Density-matrix bounds for H₂PO⁺ as the orbital space grows

The model geometry is planar C2v, with these bond lengths in Å: P–O 1.46; each P–H 1.42. Angle: H1–P–H2 115°. H(M) is the Coulomb Hamiltonian of 10 electrons in the 5 highest filled orbitals of restricted Hartree–Fock/def2-SVP and the first M − 5 of their MP2 natural virtual orbitals, with 7 inner orbitals (5 a₁, 1 b₁, 1 b₂) kept full. This finite model is defined by its integrals in double precision, and its lower bounds say nothing about the continuum.

Orbitals (C2v labels; main atomic weights; outer means beyond the valence shells):
1 (a₁): σ(P–H); P 3s 42%, H 1s 26%
2 (b₂): mixed; P 3p 47%, H 1s 30%
3 (a₁): σ(P–O); O 2p 66%, P 3p 13%
4 (b₁): π(P–O); O 2p 68%, P 3p 30%
5 (b₂): mixed; O 2p 71%, H 1s 24%
6 (b₁): π*(P–O); P 3p 63%, O 2p 30%
7 (b₂): partly outer
8 (a₁): σ*(P–O); P 3s 24%, O 2p 16%, P 3p 12%, non-valence 30%
9 (a₁): σ*(P–H); H 1s 45%, P 3p 26%, non-valence 16%
10 (b₂): outer

E(M) is its lowest singlet eigenvalue, in millihartree (mEh) from the Hartree–Fock determinant Φ, at −416.2300 hartree. How tight are the lower bounds at M = 6, 7, 8, 9 and 10, and does a bound for one space hold in the next?

Energy bounds are rounded outwards (lower ones down, upper ones up), and the tabulated MP2, CCSD and CCSD(T) energies towards E. The gaps and percentages that follow come from the printed numbers, and are rounded up where marked ≤.

⟨H⟩ is linear in the one- and two-electron density matrices (the moments), so its minimum under conditions that every state obeys is a lower bound, here certified in interval arithmetic. The minimizing moments are called the optimum. With annihilators a, occupations n = a†a and their total N, ⟨B†B⟩ ≥ 0 for any linear combination B of monomials aa (D), a†a† (Q) or a†a (G). For aaa (T1) or a†aa (T2), the three-electron terms cancel in ⟨B†B + BB†⟩ ≥ 0. The moments are spin-invariant, and obey the sum rules ⟨X(N − 10)⟩ = ⟨XS_z⟩ = 0 for X = 1 or a†a.

The MP2 occupations of orbitals 6 to 10 are 0.061, 0.032, 0.031, 0.013, 0.0067. Full CI gives the trial states Ψ, which are numerically exact.
M | determinants | totally symmetric singlet functions | distinct moments | E ≤
6 | C(6,5)² = 36 | 9 | 120 | −35.6601
7 | C(7,5)² = 441 | 60 | 209 | −68.4396
8 | C(8,5)² = 3,136 | 326 | 337 | −110.643
9 | C(9,5)² = 15,876 | 1,408 | 534 | −126.803
10 | C(10,5)² = 63,504 | 5,068 | 806 | −141.506

Lower bounds, each with its gap over the correlation energy −E(M) and its seconds:
M | DQ | DQG | DQG+T1 | DQG+T1+T2
6 | −35.6603 (≤ 0.00057%, 0.03) | −35.6602 (≤ 0.00029%, 0.06) | −35.6602 (≤ 0.00029%, 0.1) | −35.6602 (≤ 0.00029%, 0.3)
7 | −218.2 (219%, 0.05) | −70.67 (3.3%, 0.09) | −70.277 (2.7%, 0.2) | −68.5813 (0.21%, 1)
8 | −646 (484%, 0.09) | −118.08 (6.7%, 0.2) | −115.57 (4.5%, 0.4) | −111.061 (0.38%, 2.3)
9 | −915 (622%, 0.2) | −146.21 (15%, 0.3) | −134.67 (6.2%, 0.8) | −127.431 (0.50%, 5.4)
10 | −1456 (929%, 0.4) | −164.0 (16%, 0.5) | −151.00 (6.7%, 1.2) | −142.193 (0.49%, 12)
At M = 6 there are only two holes, for which Q is exact.

At M = 7 (moments are uncertified), the DQG optimum violates T1, for example on orbitals 4 [π(P–O)], 5 [mixed], 6 [π*(P–O)] and 7 [partly outer]. Take B₁ = a₇↑a₄↓a₄↑, B₂ = a₆↑a₅↑a₄↓, B₃ = a₇↑a₆↑a₄↓ and B₄ = a₇↓a₆↑a₄↑ (braces are anticommutators).
rounded mean of | Ψ | DQG
{B₁†, B₁} = n₄↑n₄↓n₇↑ + (1−n₄↑)(1−n₄↓)(1−n₇↑) = 1 − n₄↑ − n₄↓ − n₇↑ + n₄↑n₄↓ + n₄↑n₇↑ + n₄↓n₇↑ | 0.03184 | 0.03498
{B₂†, B₂} = n₄↓n₅↑n₆↑ + (1−n₄↓)(1−n₅↑)(1−n₆↑) | 0.00937 | 0.00900
{B₃†, B₃} = n₄↓n₆↑n₇↑ + (1−n₄↓)(1−n₆↑)(1−n₇↑) | 0.00515 | 0.00508
{B₄†, B₄} = n₄↑n₆↑n₇↓ + (1−n₄↑)(1−n₆↑)(1−n₇↓) | 0.00047 | 0.00085
{B₁†, B₂} = −[n₄↓ + (1−n₄↓)]a†₄↑a†₇↑a₆↑a₅↑ = −a†₄↑a†₇↑a₆↑a₅↑ | −0.01344 | −0.01457
{B₁†, B₃} = −[n₄↓n₇↑ − (1−n₄↓)(1−n₇↑)]a†₄↑a₆↑ = (1 − n₄↓ − n₇↑)a†₄↑a₆↑ | 0.00019 | 0.00072
{B₁†, B₄} = [n₄↑ + (1−n₄↑)]a†₄↓a†₇↑a₇↓a₆↑ = a†₄↓a†₇↑a₇↓a₆↑ | −0.00011 | −0.00019
{B₂†, B₃} = −[n₄↓n₆↑ − (1−n₄↓)(1−n₆↑)]a†₅↑a₇↑ = (1 − n₄↓ − n₆↑)a†₅↑a₇↑ | 0.00004 | 0.00073
{B₂†, B₄} = −[n₆↑ + (1−n₆↑)]a†₄↓a†₅↑a₇↓a₄↑ = −a†₄↓a†₅↑a₇↓a₄↑ | −0.00002 | −0.00072
{B₃†, B₄} = [n₆↑ + (1−n₆↑)]a†₄↓a†₇↑a₇↓a₄↑ = a†₄↓a†₇↑a₇↓a₄↑ | 0.00143 | 0.00175
For B = B₁ + 2B₂ − 2B₃ + 4B₄, the last column gives ⟨B†B + BB†⟩ = 0.03498 + 4×0.00900 + 4×0.00508 + 16×0.00085 − 4×0.01457 − 4×0.00072 − 8×0.00019 − 8×0.00073 − 16×0.00072 − 16×0.00175 = −0.00314, against 0.01852 in Ψ. Alone, this 4×4 block gains next to nothing.

At M = 7, the DQG optimum violates T2, for example on orbitals 2 [mixed], 4 [π(P–O)], 5 [mixed] and 7 [partly outer]. Take B₁ = a†₇↓a₇↑a₂↑, B₂ = a†₄↓a₅↑a₄↑ and B₃ = a†₇↓a₇↑a₅↑, with {B₁†, B₂} = 0.
rounded mean of | Ψ | DQG
{B₁†, B₁} = n₂↑n₇↑(1−n₇↓) + (1−n₂↑)(1−n₇↑)n₇↓ = n₇↓ + n₂↑n₇↑ − n₂↑n₇↓ − n₇↑n₇↓ | 0.00600 | 0.00562
{B₂†, B₂} = n₄↑(1−n₄↓)n₅↑ + (1−n₄↑)n₄↓(1−n₅↑) | 0.00570 | 0.00517
{B₃†, B₃} = n₅↑n₇↑(1−n₇↓) + (1−n₅↑)(1−n₇↑)n₇↓ | 0.00161 | 0.00123
{B₁†, B₃} = [n₇↑(1−n₇↓) − (1−n₇↑)n₇↓]a†₂↑a₅↑ = (n₇↑ − n₇↓)a†₂↑a₅↑ | 0.00253 | 0.00255
{B₂†, B₃} = −[n₅↑ + (1−n₅↑)]a†₄↑a†₇↓a₇↑a₄↓ = −a†₄↑a†₇↓a₇↑a₄↓ | −0.00143 | −0.00175
For B = B₁ − B₂ − 2B₃, the last column gives ⟨B†B + BB†⟩ = 0.00562 + 0.00517 + 4×0.00123 − 4×0.00255 − 4×0.00175 = −0.00149, against 0.00230 in Ψ. Alone, this 3×3 block gives E ≥ −70.63, closing 1.8% of the gap.

At M = 8, the DQG optimum violates T1, for example on orbitals 2 [mixed], 3 [σ(P–O)], 5 [mixed] and 7 [partly outer]. Take B₁ = a₇↑a₃↓a₂↑ and B₂ = a₇↑a₅↑a₃↓.
rounded mean of | Ψ | DQG
{B₁†, B₁} = n₂↑n₃↓n₇↑ + (1−n₂↑)(1−n₃↓)(1−n₇↑) = 1 − n₂↑ − n₃↓ − n₇↑ + n₂↑n₃↓ + n₂↑n₇↑ + n₃↓n₇↑ | 0.0093 | 0.0085
{B₂†, B₂} = n₃↓n₅↑n₇↑ + (1−n₃↓)(1−n₅↑)(1−n₇↑) | 0.0031 | 0.0016
{B₁†, B₂} = −[n₃↓n₇↑ − (1−n₃↓)(1−n₇↑)]a†₂↑a₅↑ = (1 − n₃↓ − n₇↑)a†₂↑a₅↑ | −0.0041 | −0.0049
In the last column the cross term's size exceeds the Cauchy–Schwarz limit √(0.0085×0.0016) = 0.0037. For B = B₁ + 2B₂, ⟨B†B + BB†⟩ = 0.0085 + 4×0.0016 − 4×0.0049 = −0.0047, against 0.0053 in Ψ. Alone, this 2×2 block gives E ≥ −118.01, closing 0.9% of the gap.

At M = 8, the DQG optimum violates T2, for example on orbitals 2, 5 [mixed], 7 [partly outer] and 8 [σ*(P–O)]. Take B₁ = a†₈↑a₇↑a₂↑ and B₂ = a†₈↑a₇↑a₅↑.
rounded mean of | Ψ | DQG
{B₁†, B₁} = n₂↑n₇↑(1−n₈↑) + (1−n₂↑)(1−n₇↑)n₈↑ = n₈↑ + n₂↑n₇↑ − n₂↑n₈↑ − n₇↑n₈↑ | 0.0103 | 0.0077
{B₂†, B₂} = n₅↑n₇↑(1−n₈↑) + (1−n₅↑)(1−n₇↑)n₈↑ | 0.0036 | 0.0006
{B₁†, B₂} = [n₇↑(1−n₈↑) − (1−n₇↑)n₈↑]a†₂↑a₅↑ = (n₇↑ − n₈↑)a†₂↑a₅↑ | 0.0043 | 0.0042
In the last column the cross term's size exceeds the Cauchy–Schwarz limit √(0.0077×0.0006) = 0.0021. For B = B₁ − 2B₂, ⟨B†B + BB†⟩ = 0.0077 + 4×0.0006 − 4×0.0042 = −0.0067, against 0.0075 in Ψ. Alone, this 2×2 block gives E ≥ −117.94, closing 1.9% of the gap.

The best bounds enclose the fall in E at each step. The last two columns name the first trial state that lies below the smaller space's lower bound.
step | at least | at most | undercuts DQG | undercuts DQ
6 → 7 | −35.6602 − (−68.4396) = 32.7794 | −35.6601 − (−68.5813) = 32.9212 | M = 7 | M = 7
7 → 8 | −68.5813 − (−110.643) = 42.0617 | −68.4396 − (−111.061) = 42.6214 | M = 8 | none here
8 → 9 | −111.061 − (−126.803) = 15.742 | −110.643 − (−127.431) = 16.788 | M = 9 | none here
9 → 10 | −127.431 − (−141.506) = 14.075 | −126.803 − (−142.193) = 15.39 | none here | none here
So a bound does not carry over: the best one for M = 6, 7, 8 or 9 is provably false in the next space.

Floating-point approximations, and the side of E(M) on which the bounds put them:
M | MP2 | CCSD | CCSD(T)
6 | −21.3 above | −35.6602 undecided | −35.6602 undecided
7 | −57.4 above | −67.57 above | −68.15 above
8 | −110.22 above | −108.3 above | −109.87 above
9 | −122.1 above | −124.2 above | −125.90 above
10 | −132.0 above | −138.7 above | −140.50 above
With all 30 virtual orbitals, MP2 gives −250.0.